Random springs in a harmonic lattice of corner-sharing octahedra: the zero-point energy

Atoms of mass 1 on the infinite lattice of corner-sharing octahedra (the anion sites of a cubic perovskite) have one displacement x each. A site has 8 neighbours. A bond costs ½K(x_i − x_j)², with K = 1. Independently, with probability 1/2, each bond has its stiffness multiplied by 1/9.
Bound the quantum ground-state energy per atom, e, with ħ = 1.

Bounds and ranges, including those in percent, are rounded outwards (lower ends down, upper ends up). Gaps and other percentages come from the printed bounds.

Let ξ = 1 or 1/9 be the factor on a bond's stiffness, so that ξ_k = ⟨ξᵏ⟩ = 5/9, 41/81, 365/729, 3281/6561, 29525/59049. With D the force-constant matrix in mass-weighted coordinates, e = ½ tr √D per atom. This is 1.38419 to 1.38423 if every ξ = 1, and 0.46139 to 0.46141 if every ξ = 1/9. It is jointly concave in the ξ's and, as a trace norm, jointly convex in their square roots. By Jensen's inequality, the uniform crystal with ξ = 5/9 gives e ≤ 1.032, and that with ξ = 4/9 = ⟨√ξ⟩² gives e ≥ 0.922. The latter is also the energy of two pure domains, up to rounding.

At most μ₀ = 1 mode per atom can have ω > 0. The moments μ_k = tr Dᵏ per atom are sums over closed walks on the springs. Staying on one has the weight K(1/m_i + 1/m_j), and stepping to another at the same atom ±K/m. Using one bond j times brings a factor ξ_j:
μ₁ = 8ξ₁ = 40/9
μ₂ = 16ξ₂ + 56ξ₁² = 2056/81
μ₃ = 32ξ₃ + 336ξ₁ξ₂ + 320ξ₁³ = 120560/729
μ₄ = 64ξ₄ + 896ξ₁ξ₃ + 504ξ₂² + 4016ξ₁²ξ₂ + 1344ξ₁⁴ = 7648808/6561
μ₅ = 128ξ₅ + 2240ξ₁ξ₄ + 2800ξ₂ξ₃ + 13680ξ₁²ξ₃ + 15280ξ₁ξ₂² + 32640ξ₁³ξ₂ + 2720ξ₁⁵ ≈ 8661.735

Now 2e sums ω over the modes, and μ_k sums ω²ᵏ. By Hölder's inequality, e ≤ ½√(μ₀μ₁) ≤ 1.0541 and e ≥ ½√(μ₁³/μ₂) ≥ 0.9298. Polynomials that are nonnegative for ω ≥ 0 and have no odd power beyond ω, summed over the modes, do better:
(ω − 1.5)²(ω − 2.5)²(ω² + 8ω + 19.75) = ω⁶ − 20.75ω⁴ + 238.1875ω² − 480ω + 277.734375 ≥ 0, so 960e ≤ 277.734375μ₀ + 238.1875μ₁ − 20.75μ₂ + μ₃, or e ≤ 1.0157.
ω(ω − 2)²(ω − 3)²(31ω³ + 310ω² + 1111ω + 1500) = 31ω⁸ − 842ω⁶ + 8623ω⁴ − 50004ω² + 54000ω ≥ 0, so 108000e ≥ 50004μ₁ − 8623μ₂ + 842μ₃ − 31μ₄, or e ≥ 0.9858.

Such polynomials with n double roots need the moments up to μ_2n, and the best roots are Gauss nodes. The moments are exact, from an expansion in the fluctuations of ξ with the listed number of terms.
n | μ_2n/μ_(2n−1) | terms | e ≥ | e ≤ | gap/upper bound | seconds from n − 1 to n
2 | 7.05 | 411 | 0.9905 | 1.0150 | 2.4% | 0.005
3 | 7.72 | 6479 | 1.0032 | 1.0108 | 0.75% | 0.03
4 | 8.13 | 98787 | 1.0067 | 1.0099 | 0.32% | 0.4
5 | 8.42 | 1480479 | 1.00806 | 1.00952 | 0.14% | 10
In all, 1.00806 ≤ e ≤ 1.00952.

The random mixture lies 9.2% to 9.4% above two pure domains. At other probabilities, with n = 4:
probability | μ₁ | μ₂ | e ≥ | e ≤ | excess over domains
0.1 | 328/45 | 4568/75 | 1.31609 | 1.31771 | 1.8% to 2.0%
0.25 | 56/9 | 1240/27 | 1.20893 | 1.21088 | 4.8% to 5.0%
0.75 | 8/3 | 280/27 | 0.7620 | 0.7669 | 10.0% to 10.9%
0.9 | 1.6 | 904/225 | 0.5876 | 0.5926 | 6.1% to 7.1%